A quantum dot of 21 unit cubes in three layers

Layer 1:
· · · · · ·
· A B C · ·
· D E F · ·
· · · · · ·

Layer 2:
· G H · · ·
· I J K · ·
L M N O P Q
· · · · · ·

Layer 3:
· · · · · ·
· · · R · ·
· · · S T ·
· · · U · ·

Layers are stacked along z, with x to the right and y up the page. Bound the lowest eigenvalue λ of the continuum −∇² in the union of A to U, with ψ = 0 on its surface. Then bound the probabilities of some well-occupied cubes.

Bounds, including those on probabilities, are rounded outwards (lower ones down, upper ones up). Gaps and the probabilities' ranges come from the printed bounds.

Enlarging the dot lowers λ, so the enclosing 6×4×3 box gives λ ≥ π²(1/36 + 1/16 + 1/9) ≥ 1.987. The ball of the same volume 21, with a radius just under 1.7115, lies lower too (Faber–Krahn), so λ ≥ π²/1.7115² ≥ 3.369. Along a wall-to-wall chord of length ℓ, the kinetic energy is at least π²/ℓ² per unit probability. Summed over the axis-parallel chords through a point, 1/ℓ² is 1/36 + 1/9 + 1/4 = 7/18 in M, N and O; 1/9 + 1/9 + 1/4 = 17/36 in C, F, I, J, K and S; 1/9 + 1/4 + 1/4 = 11/18 in A, B, D and E; 1/9 + 1/9 + 1 = 11/9 in R; 1/36 + 1/4 + 1 = 23/18 in P; 1/9 + 1/4 + 1 = 49/36 in G and H; and no less in L, Q, T and U. So λ ≥ 7π²/18 ≥ 3.838.

A plane section, which costs at least its own lowest level (certified separately), can replace two of the chords. Each cube then pays for its section and for the chord normal to it.

normal | sections and their lower bounds | a cheapest cube | λ ≥
x | CFKORSU 3.47; ADGIM, BEHJN 4.69; PT 12.33; L, Q 19.73 | O: 3.47 + π²/36 | 3.74
y | DEFLMNOPQST 3.11; ABCIJKR 3.47; GH 12.33; U 19.73 | M: 3.11 + π²/9 | 4.20
z | GHIJKLMNOPQ 2.65; ABCDEF 3.56; RSTU 8.10 | K: 2.65 + π²/9 | 3.74

The inscribed 3×2×2 box ABCDEFIJKMNO gives λ ≤ 11π²/18 ≤ 6.032. A better trial state mixes the normalized ground states of four boxes, each extended by zero: u₁ on ABCDEFIJKMNO (3×2×2, level 6.032), u₂ on CFKORS (1×2×3, level 13.44), u₃ on GHIJMN (2×3×1, level 13.44) and u₄ on OPST (2×1×2, level 14.81). Where they overlap, (∫uᵢuⱼ, ∫∇uᵢ·∇uⱼ) is (0.290, 1.36) for u₁u₂; (0.394, 1.84) for u₁u₃; (0.0356, −0.124) for u₁u₄; (0.291, 1.77) for u₂u₄. These are rounded to the safe side, and ψ = 50u₁ + 3u₂ + 3u₃ + 2u₄ has ∫ψ² ≥ 2737.812 and ∫|∇ψ|² ≤ 16337.6, so λ ≤ 5.968.

Hersch's method gives each shared face its own number p, and adds p∫ψ² over that face to the energy on one side and −p∫ψ² on the other, which changes nothing in total. Each cube then separates into intervals with these Robin coefficients at their ends (∞ at walls), and λ is at least the lowest cube's level. The table gives each interval's two coefficients and its ground state, with rounded constants and coordinates measured within the cube, and adds up the exact levels, each rounded down.

cube | x ends: ground state | y | z | level ≥
A | (∞, −0.62): sin(1.03x) | (0.14, ∞): sin(1.66(1−y)) | (∞, −0.34): sin(1.32z) | 1.05 + 2.73 + 1.73 = 5.51
B | (0.62, 0.6): cos(1.05x − 0.53) | (0.14, ∞): sin(1.66(1−y)) | (∞, −0.37): sin(1.29z) | 1.10 + 2.73 + 1.66 = 5.49
C | (−0.6, ∞): sin(1.05(1−x)) | (0.01, ∞): sin(1.58(1−y)) | (∞, −0.26): sin(1.39z) | 1.10 + 2.48 + 1.91 = 5.49
D | (∞, −0.61): sin(1.04x) | (∞, −0.14): sin(1.48y) | (∞, −0.1): sin(1.50z) | 1.08 + 2.17 + 2.26 = 5.51
E | (0.61, 0.5): cos(1.01x − 0.55) | (∞, −0.14): sin(1.48y) | (∞, −0.07): sin(1.52z) | 1.01 + 2.17 + 2.32 = 5.50
F | (−0.5, ∞): sin(1.17(1−x)) | (∞, −0.01): sin(1.56y) | (∞, −0.35): sin(1.31z) | 1.35 + 2.44 + 1.71 = 5.50
G | (∞, −0.89): sin(0.568x) | (−2.22, ∞): sinh(2.16(1−y)) | (∞, ∞): sin(πz) | 0.32 − 4.68 + 9.86 = 5.50
H | (0.89, ∞): sin(1.99(1−x)) | (−2.9, ∞): sinh(2.88(1−y)) | (∞, ∞): sin(πz) | 3.96 − 8.31 + 9.86 = 5.51
I | (∞, −0.57): sin(1.09x) | (0, 2.22): cos(1.11y) | (0.34, ∞): sin(1.76(1−z)) | 1.18 + 1.22 + 3.10 = 5.50
J | (0.57, 0.33): cos(0.909x − 0.56) | (0.09, 2.9): sin(1.24(1−y) + 0.40) | (0.37, ∞): sin(1.78(1−z)) | 0.82 + 1.53 + 3.15 = 5.50
K | (−0.33, ∞): sin(1.33(1−x)) | (−0.17, ∞): sin(1.45(1−y)) | (0.26, 2.39): sin(1.28(1−z) + 0.49) | 1.76 + 2.11 + 1.63 = 5.50
L | (∞, −3.77): sinh(3.77x) | (∞, ∞): sin(πy) | (∞, ∞): sin(πz) | −14.19 + 9.86 + 9.86 = 5.53
M | (3.77, −0.62): sin(0.625x + 0.16) | (∞, 0): sin(πy/2) | (0.1, ∞): sin(1.63(1−z)) | 0.39 + 2.46 + 2.66 = 5.51
N | (0.62, 0.1): cos(0.791x − 0.66) | (∞, −0.09): sin(1.51y) | (0.07, ∞): sin(1.61(1−z)) | 0.62 + 2.28 + 2.60 = 5.50
O | (−0.1, 2.86): sin(1.11(1−x) + 0.37) | (∞, 0.17): sin(1.67y) | (0.35, 1.68): cos(1.22z − 0.28) | 1.23 + 2.79 + 1.49 = 5.51
P | (−2.86, 3.77): sinh(2.86(1−x) + 0.99) | (∞, ∞): sin(πy) | (∞, 0.8): sin(1.96z) | −8.17 + 9.86 + 3.83 = 5.52
Q | (−3.77, ∞): sinh(3.77(1−x)) | (∞, ∞): sin(πy) | (∞, ∞): sin(πz) | −14.19 + 9.86 + 9.86 = 5.53
R | (∞, ∞): sin(πx) | (−0.58, ∞): sin(1.08(1−y)) | (−2.39, ∞): sinh(2.35(1−z)) | 9.86 + 1.15 − 5.51 = 5.50
S | (∞, 2.27): sin(2.34x) | (3.77, 0.58): sin(1.54y + 0.39) | (−1.68, ∞): sinh(1.53(1−z)) | 5.47 + 2.37 − 2.34 = 5.50
T | (−2.27, ∞): sinh(2.22(1−x)) | (∞, ∞): sin(πy) | (−0.8, ∞): sin(0.759(1−z)) | −4.92 + 9.86 + 0.57 = 5.51
U | (∞, ∞): sin(πx) | (∞, −3.77): sinh(3.77y) | (∞, ∞): sin(πz) | 9.86 − 14.19 + 9.86 = 5.53

Hence λ ≥ 5.49, set by B and C, which beats the planes' 4.20. Subdividing tightens this. Each row below uses the optimal p on its grid for the lower bound, and Rayleigh–Ritz with piecewise triquadratic functions for the upper one. Graded parts grow as 1:3:5 from both ends.

parts per side | numbers p | functions | lower | upper | gap/upper | time
1 | 32 | 69 | 5.51 | 5.84 | 5.7% | 8 ms
2 equal | 380 | 899 | 5.61 | 5.77 | 2.8% | 50 ms
4 equal | 3536 | 8871 | 5.682 | 5.752 | 1.2% | 0.8 s
4 graded | 3536 | 8871 | 5.700 | 5.748 | 0.84% | 0.9 s
6 graded | 12492 | 31979 | 5.720 | 5.745 | 0.44% | 8.8 s

Add a potential ±v where the ground state has probability P. As a trial state it gives λ(±v) ≤ λ ± vP, so with λ ≤ 5.745, Hersch's lower bounds on λ(+v) and λ(−v) confine P.

place | v | λ(+v) ≥ | λ(−v) ≥ | proved range of P | best trial state
J | 2 | 6.004 | 5.310 | 12.9% to 21.8% | 17.0%
N | 2 | 5.948 | 5.388 | 10.1% to 17.9% | 14.1%
B | 2 | 5.947 | 5.388 | 10.1% to 17.9% | 14.0%